Intermediate Hamiltonians for the Gaussian well in two dimensions

In the continuum in two dimensions, H = −∇² + V(r) (ħ = 1, mass ½), with V(r) = −400e^(−r²). Bound the lowest level E with m = 0 and with |m| = 1, by splitting off a solvable Coulomb Hamiltonian H₀ and projecting the rest on N functions. Errors, in brackets, are relative to the binding energy.

Bounds are rounded outwards (lower ones down, upper ones up), and the Sturmians' κ and Z in the safe direction. Errors come from the printed numbers.

Write H = H₀ + W with W > 0. By Cauchy–Schwarz, W ≥ Σ|i⟩(B⁻¹)ᵢⱼ⟨j| for any N functions, where Bᵢⱼ = ⟨i|1/W|j⟩. Bazley takes H₀'s lowest eigenstates, so the levels are bounded below by those of an N×N matrix, but capped at the first level of H₀ that is left out. Ritz's upper bound uses ⟨i|W|j⟩ in place of B⁻¹. Integrals and eigenvalues are enclosed in interval arithmetic, and errors are measured from the middle of a validated node count's interval. The tables give that matrix's lowest eigenvalue, the cap, and the resulting bounds.

For m = 0, −361.006324 < E < −361.006323, and the next level is between −287.2 and −287.1. The base potential −181/r leaves W = 181/r − 400e^(−r²). H₀'s levels begin −32761, −32761/9 and −1310.44, and its first two reduced radial functions are √r e^(−181r) and (1 − 362r/3)√r e^(−181r/3). In the first, ⟨1/W⟩ ≈ 0.0000310971, whose inverse 32157.3 replaces ⟨W⟩ ≈ 65122.02. For N = 2, with normalized functions, B ≈ [[0.0000310971, −0.0000104891], [−0.0000104891, 0.000238364]] and B⁻¹ ≈ [[32641.8, 1436.39], [1436.39, 4258.47]].
N | matrix's lowest | cap | lower | Ritz | lower, next level
1 | −603.7 | −32761/9 | −3641 (909%) | 32362 (9060%) | −3641 (1170%)
2 | −1233.4 | −1310.44 | −1311 (263%) | 439 (222%) | −1311 (357%)
3 | −1233.4 | −32761/49 | −1234 (242%) | −244 (32%) | −669 (133%)
4 | −1233.4 | −32761/81 | −1234 (242%) | −340 (5.8%) | −405 (41%)
6 | −1233.3 | −32761/169 | −1234 (242%) | −355.8 (1.4%) | −341 (19%)
The cap sets the lower bound on E at N = 1 and 2.

Bound Coulomb states are not complete, but the Sturmians Sₙ, which are √r e^(−κr) times Laguerre polynomials orthonormal in the weight 1/r, are. With a base −Z/r, they make H₀ + κ² diagonal, with entries 2κ(n + 0.5) − Z for n = 0, 1, …. Projecting W on Sₙ/r then proves E ≥ −κ² if that diagonal plus B⁻¹ is positive, and no omitted entry is negative. Any Z ≥ 172 keeps W positive, and Z is taken about as large as the omitted entries allow. The Ritz column uses its own κ, at which −κ² is its result. For N = 1, κ = 60.4 and Z = 181 give the entries −120.6 and 0.2, and B⁻¹ ≈ 177.626 lifts the first to 57. For N = 2, κ = 36.2 and Z = 181 give the entries −144.8, −72.4 and 0. Then B ≈ [[0.005704624, −0.0001917948], [−0.0001917948, 0.006114293]], and the sum [[30.6815, 5.50455], [5.50455, 91.3239]] has determinant 2800.
N | κ | Z | lower | Sturmian Ritz | time
1 | 60.4 | 181 | −3649 (911%) | −196 (46%) | 80 ms
2 | 36.2 | 181 | −1311 (263%) | −309 (14%) | 0.3 s
3 | 25.9 | 181 | −671 (86%) | −345 (4.4%) | 0.5 s
4 | 20.2 | 181 | −409 (13%) | −357.6 (0.94%) | 0.7 s
6 | 19.000184 | 247 | −361.00700 (0.00019%) | −360.995 (0.0031%) | 1 s
From below, three Sturmians beat the best result with six bound states.

For |m| = 1, −323.046090 < E < −323.046089, and the next level is between −252.41 and −252.40. With the base −181/r, H₀'s levels begin −32761/9, −1310.44 and −32761/49, and its first two reduced radial functions are r^(3/2) e^(−181r/3) and (1 − 362r/15)r^(3/2) e^(−181r/5). In the first, ⟨1/W⟩ ≈ 0.00020196944, whose inverse 4951.24 replaces ⟨W⟩ ≈ 6880.77. For N = 2, with normalized functions, B ≈ [[0.0002019694, −0.00008677247], [−0.00008677247, 0.0007411596]] and B⁻¹ ≈ [[5213.48, 610.377], [610.377, 1420.70]].
N | matrix's lowest | cap | lower | Ritz | lower, next level
1 | 1311.1 | −1310.44 | −1311 (306%) | 3241 (1100%) | −1311 (419%)
2 | −110.9 | −32761/49 | −669 (107%) | 5 (102%) | −669 (165%)
3 | −300.4 | −32761/81 | −405 (25%) | −270 (16%) | −405 (60%)
4 | −325.67 | −32761/121 | −325.7 (0.82%) | −319.9 (0.97%) | −271 (7.4%)
6 | −323.1287 | −32761/225 | −323.129 (0.026%) | −323.013 (0.010%) | −253.8 (0.55%)
The cap sets the lower bound on E at N = 1, 2 and 3.

The deeper base −260/r, tuned for N = 6, has the levels −67600/9, −2704 and −67600/49. In its lowest state, ⟨1/W⟩ ≈ 0.0000929138, whose inverse 10762.7 replaces ⟨W⟩ ≈ 14622.5. For N = 2, with normalized functions, B ≈ [[0.0000929138, −0.0000367197], [−0.0000367197, 0.000303959]] and B⁻¹ ≈ [[11302.3, 1365.37], [1365.37, 3454.86]].
N | matrix's lowest | cap | lower | Ritz | lower, next level
1 | 3251.6 | −2704 | −2704 (737%) | 7112 (2300%) | −2704 (971%)
2 | 227.7 | −67600/49 | −1380 (327%) | 429 (233%) | −1380 (447%)
3 | −199.7 | −67600/81 | −835 (158%) | −154 (52%) | −835 (231%)
4 | −300.9 | −67600/121 | −559 (73%) | −287 (11%) | −559 (121%)
6 | −323.05468 | −2704/9 | −323.0547 (0.0027%) | −323.035 (0.0034%) | −301 (19%)
The cap sets the lower bound on E at N = 1, 2, 3 and 4.

With Sturmians, the entries are 2κ(n + 1.5) − Z. For N = 1, κ = 36.2 and Z = 181 give the entries −72.4 and 0, and B⁻¹ ≈ 163.901 lifts the first to 92. For N = 2, κ = 25.9 and Z = 181 give the entries −103.3, −51.5 and 0.3. Then B ≈ [[0.00637805, −0.000595203], [−0.000595203, 0.00721028]], and the sum [[54.7049, 13.0432], [13.0432, 88.2676]] has determinant 4700.
N | κ | Z | lower | Sturmian Ritz | time
1 | 36.2 | 181 | −1311 (306%) | −193 (40%) | 0.1 s
2 | 25.9 | 181 | −671 (108%) | −275 (15%) | 0.3 s
3 | 20.2 | 181 | −409 (27%) | −309 (4.3%) | 0.5 s
4 | 17.976 | 197 | −323.137 (0.028%) | −320.7 (0.73%) | 0.7 s
6 | 17.973505 | 269 | −323.04689 (0.00025%) | −323.0387 (0.0023%) | 1.2 s
From below, six Sturmians beat the best result with six bound states.